The 0–0 Franck–Condon factor for ²⁰⁸Pb¹H⁻ → ²⁰⁸Pb¹H

In the photodetachment of ²⁰⁸Pb¹H⁻, each electronic state has a vibrational Hamiltonian H = −B d²/dρ² + V on ρ = r/rₑ > 0, where r is the bond length and z = 1 − 1/ρ. In cm⁻¹, for the reduced mass 1.003 u, without rotation or electron spin:

²⁰⁸Pb¹H⁻ (³Σ⁻): rₑ = 1.888 Å, B = 4.715, V = 104800z² − 60000z³ − 82000z⁴ − 79000z⁵ + 500000z⁶, fitted to CCSD(T)/def2-TZVPPD energies from 1.55 to 2.62 Å.
²⁰⁸Pb¹H (²Π): rₑ = 1.845 Å, B = 4.937, V = 131000z² − 45000z³ − 121000z⁴ − 174000z⁵ + 620000z⁶, fitted to CCSD(T)/def2-TZVPP energies from 1.48 to 2.63 Å.

Outside those ranges each V is only made to keep a single well. These rounded numbers define the problem. Use energy bounds to enclose q, the squared overlap in r of the two exact ground states. All claims are about this model, not about experiment.

Bounds, including any figure marked "at least", are rounded outwards (lower ones down, upper ones up), with Eckart's ε − L and α rounded up, and β − L down. Percentages, ratios and ⟨V⟩ (as ε less the kinetic energy) come from the printed numbers, but ε − L for several functions does not.

If a trial state has energy ε, and L ≤ E₀ and ε < β ≤ E₁, then Eckart's inequality limits its angle α from the ground state: sin²α ≤ (ε − L)/(β − L), in radians. A better L is Temple's, ε − σ²/(β − ε), where σ² is the energy variance. Kratzer's potential D(z − η)² supplies a first L, and β, through its levels D(1 − η)²(1 − g/n²), with g = D/B and n = v + ½ + √(g + ¼).

For ²⁰⁸Pb¹H⁻, V ≥ 74490z² (g = 15799) gives L = 590, and V ≥ 74000z² gives β = 1741. The state ρ^148.44 exp(−147ρ) has kinetic energy 4.715·147²/295.88 = 344.351 and ⟨V⟩ ≈ 351.525, so ε ≤ 695.876. Then sin²α ≤ 106/1151, and α ≤ 0.309. Its energy variance is 901.7, so Temple's bound is L = 695.012, which gives sin²α ≤ 0.864/1045 and α ≤ 0.0288. On a grid, uncertified, α = 0.0074.

For ²⁰⁸Pb¹H, V ≥ 95180(z − 5×10⁻⁵)² − 0.1 (g = 19279) gives L = 682, and V ≥ 95000z² gives β = 2022. The state ρ^162.27 exp(−161ρ) has kinetic energy 4.937·161²/323.54 = 395.537 and ⟨V⟩ ≈ 401.885, so ε ≤ 797.422. Then sin²α ≤ 116/1340, and α ≤ 0.299. Its energy variance is 425.9, so Temple's bound is L = 797.073, which gives sin²α ≤ 0.349/1224 and α ≤ 0.0169. On a grid, uncertified, α = 0.0045.

In r the trial states decay as exp(−77.86017r) and exp(−87.26287r), and peak at 1.9065 and 1.8596 Å. With I(n, k) = Γ(n)/kⁿ their overlap is

I(311.71, 165.12304)/√(I(297.88, 155.72034)·I(325.54, 174.52574)) ≈ 0.97511 ≈ cos 0.22360.

Angles between states obey the triangle inequality, so with Temple's bounds the exact states are 0.22360 ± 0.0457 apart, and 0.929 ≤ q ≤ 0.969. The table's later rows mix in neighbouring powers of ρ, equally on both sides, and θ is the angle between the two trial states.

functions | L from | ε − L of ²⁰⁸Pb¹H⁻ | α of ²⁰⁸Pb¹H⁻ | ε − L of ²⁰⁸Pb¹H | α of ²⁰⁸Pb¹H | θ | q | width/0.951287 | time
1 | Kratzer | 106 | 0.309 | 116 | 0.299 | 0.2236 | [0.45, 1.00] | 58% | –
1 | Temple | 0.864 | 0.0288 | 0.349 | 0.0169 | 0.22360 | [0.929, 0.969] | 4.2% | 6 ms
3 | Temple | 0.844 | 0.0285 | 0.346 | 0.0169 | 0.22345 | [0.929, 0.969] | 4.2% | 9 ms
5 | Temple | 0.000672 | 0.000802 | 0.00167 | 0.00117 | 0.222600 | [0.9504, 0.9522] | 0.19% | 10 ms
7 | Temple | 0.000107 | 0.000320 | 5.30×10⁻⁵ | 0.000209 | 0.2225954 | [0.95103, 0.95150] | 0.049% | 20 ms
9 | Temple | 8.10×10⁻⁷ | 2.79×10⁻⁵ | 6.54×10⁻⁷ | 2.32×10⁻⁵ | 0.22259528 | [0.951242, 0.951287] | 0.0047% | 40 ms

Three functions gain almost nothing over one. From 1 to 9 functions the sum of Temple's two gaps shrinks 830000-fold, but that of the angles, which go as their square roots, only 890-fold. In the last row ²⁰⁸Pb¹H⁻ contributes 55% of the total. Harmonic states exp(−a(r − rₑ)²/2), with a₁ = 41.8250 and a₂ = 47.8532 Å⁻² and centres 0.043 Å apart, would give q = [2√(a₁a₂)/(a₁ + a₂)]·exp(−0.043²a₁a₂/(a₁ + a₂)) ≈ 0.95740, too high by at least 0.0061. Since q > ½, no other level of ²⁰⁸Pb¹H can take a larger share than v = 0. The nine functions put the zero-point energies in [695.66223, 695.66224] and [797.32967, 797.32968], so it changes by an amount in [101.6674, 101.6675] cm⁻¹.

Gaps and ratios use the printed bounds unless stated. Intermediate decimals and uncertified values are each rounded from full precision.